The Hartree–Fock weight in H₂CN, from energy moments

H₂CN is planar (yz), with C–N in that order along the twofold axis z. It has C–H = 1.11 Å, C–N = 1.24 Å and ∠HCN = 122°. Ĥ is the Coulomb Hamiltonian of 9 electrons (6 more are frozen) in 9 orbitals: 4a₁² 1b₂² 5a₁² 1b₁² 2b₂¹ of Hartree–Fock (ROHF) in cc-pVDZ, and the 4 virtual combinations closest to the STO-3G space. Its rounded integrals define a finite-basis problem, not the continuum one. Energies are in mEh, with totals counted from E(ROHF) = −93.430 Eh. The spin-averaged Fock levels are 4a₁ −802 (47% on C), 1b₂ −629 (52% on C), 5a₁ −556 (81% on N), 1b₁ −465 (54% on N), 2b₂ −147 (91% on N), 2b₁ 266 (54% on C), 6a₁ 562 (54% on H), 3b₂ 674 and 7a₁ 926 (55% on C). Percentages are uncertified weights of orbitals on sets of like atoms and, below, of vectors in excitations i → a of the ROHF determinant (only the largest are listed).

ψ is the lowest of 2252 ²B₂ states (in C₂v), with energy E₀. Bound w = |⟨Φ|ψ⟩|², for the ROHF determinant Φ, from its Lanczos coefficients a_k (diagonal) and b_k, which encode its energy moments, and a sharp floor under the second level. Bounds are rounded outwards. Widths are taken from the printed bounds; other table entries, intermediate steps and diagnostics use unrounded values.

As exceptions, (V/D)², the share of the variance and the share of the slack come from the printed numbers.

The second ²B₂ level (93% 1b₁ → 2b₁), rounded down, is β = 194. A verified Cholesky factorization of Ĥ − β plus a rank-one term proves that only ψ lies below it (this step needs the whole matrix, and is not timed below). So w is Φ's whole weight below 194. These are the heaviest excitations in ψ, each with the norm V and mean energy D of its part of ĤΦ, and the first-order weight (V/D)² (all uncertified):
excitation | coupling V | energy D | (V/D)² | weight in ψ
1b₁² → 2b₁² | 155 | 774 | 0.040 | 0.025
1b₁ → 2b₁ | 19 | 248 | 0.0059 | 0.0060
5a₁ 1b₁ → 2b₁ 7a₁ | 163 | 1632 | 0.010 | 0.0054
4a₁ 1b₂ → 6a₁ 3b₂ | 131 | 2082 | 0.0040 | 0.0048
1b₂² → 3b₂² | 109 | 1832 | 0.0035 | 0.0032

Their V² make up 52% of the variance, b₁² = 390.49². With a₁ = 0, Cantelli's inequality gives w ≥ 194²/(194² + 390.49²) ≈ 0.197. Next, a₂ = 1842.28, so the Ritz values are 921.14 ∓ √(921.14² + 390.49²) = −79.35 and 1921.63. As E₀ is below the first, averaging (Ĥ − 1921.63)² in Φ gives w ≤ (390.49² + 1921.63²)/2000.98² ≈ 0.961 (Gauss). For the other side, the pivots of the Lanczos matrix minus β start from d₁ = −194, with d₂ = 1842.28 − 194 + 390.49²/194 = 2434.3. Closing the chain with a* = β + b₂²/d₂ = 194 + 816.07²/2434.3 = 467.6 makes β an eigenvalue, with the levels −161.4, 194 and 2277.3 (Gauss–Radau) and the lowest eigenvector (1, −0.4133, 0.5362). No spectrum with these moments has less weight below β (Chebyshev–Markov–Stieltjes), so w ≥ 1/(1 + 0.4133² + 0.5362²) ≈ 0.685.

Repeating this for 10 steps (50 ms to find a_k and b_k), the lowest levels also enclose E₀ (Lehmann, Ritz). The last column uses the uncertified w = 0.92514:
k | a_k | b_k | d_k | a* | E₀ ≥ | E₀ ≤ | w ≥ | w ≤ | width/(1 − w)
1 | 0 | 390 | −194 | −592 | −786.1 | 0 | 0.197 | 1 | 11
2 | 1842 | 816 | 2434 | 468 | −161.4 | −79.3 | 0.685 | 0.961 | 3.7
3 | 2819 | 1493 | 2351 | 1142 | −111.0 | −89.5 | 0.848 | 0.947 | 1.3
4 | 3332 | 1798 | 2190 | 1670 | −101.1 | −92.9 | 0.893 | 0.939 | 0.61
5 | 4201 | 2051 | 2530 | 1857 | −97.7 | −94.3 | 0.912 | 0.935 | 0.31
6 | 4255 | 2231 | 2398 | 2270 | −96.6 | −94.9 | 0.919 | 0.932 | 0.17
7 | 4487 | 2152 | 2217 | 2284 | −96.13 | −95.36 | 0.9226 | 0.9292 | 0.088
8 | 4450 | 2391 | 2166 | 2832 | −95.97 | −95.56 | 0.9239 | 0.9278 | 0.052
9 | 4558 | 2172 | 1727 | 2926 | −95.91 | −95.71 | 0.9245 | 0.9266 | 0.028
10 | 4540 | 1932 | 1614 | 2508 | −95.883 | −95.798 | 0.9247 | 0.9258 | 0.015

At k = 3, 78% of the slack is in the lower bound, whose spectrum puts 0.11 at 194. The true second level has 0.0049, and the heaviest excited levels have 0.0049 at 194 (93% 1b₁ → 2b₁), 0.0081 at 245 (72% 1b₂ → 2b₂) and 0.0048 at 772 (37% 5a₁² → 2b₁²), uncertified. Lowering β to 49 or −38 would leave w ≥ 0.660 or 0.225. Knowing E₀ = −95.85 would give Eckart's w ≥ 194/289.85 ≈ 0.669, and Gordon's w ≤ 1/(1 + (95.85/390.49)²) ≈ 0.944, and then [0.891, 0.934] at k = 2, [0.915, 0.930] at k = 3 and [0.9215, 0.9276] at k = 4.

Varying C–N, with new orbitals each time:
C–N | b₁ | a₂ | b₂ | β | w ≥ (Cantelli) | w at k = 2 | w later | heaviest excitation
1.10 Å | 389 | 1980 | 873 | 257 | 0.303 | [0.757, 0.966] | [0.9342, 0.9387] at k = 7 | 1.6% 1b₁² → 2b₁²
1.24 Å | 390 | 1842 | 816 | 194 | 0.197 | [0.685, 0.961] | [0.9239, 0.9278] at k = 8 | 2.5% 1b₁² → 2b₁²
1.50 Å | 411 | 1637 | 792 | 64 | 0.023 | [0.382, 0.947] | [0.8845, 0.8881] at k = 11 | 4.6% 1b₁² → 2b₁²
1.70 Å | 425 | 1513 | 800 | −7 | none | [0.160, 0.936] | [0.8215, 0.8250] at k = 14 | 6.0% 1b₁² → 2b₁²
2.00 Å | 314 | 1420 | 741 | −58 | none | [0, 0.958] | [0.3985, 0.4016] at k = 19 | 28% 1b₁ → 2b₁

So w falls at each step from 1.10 Å to 2.00 Å.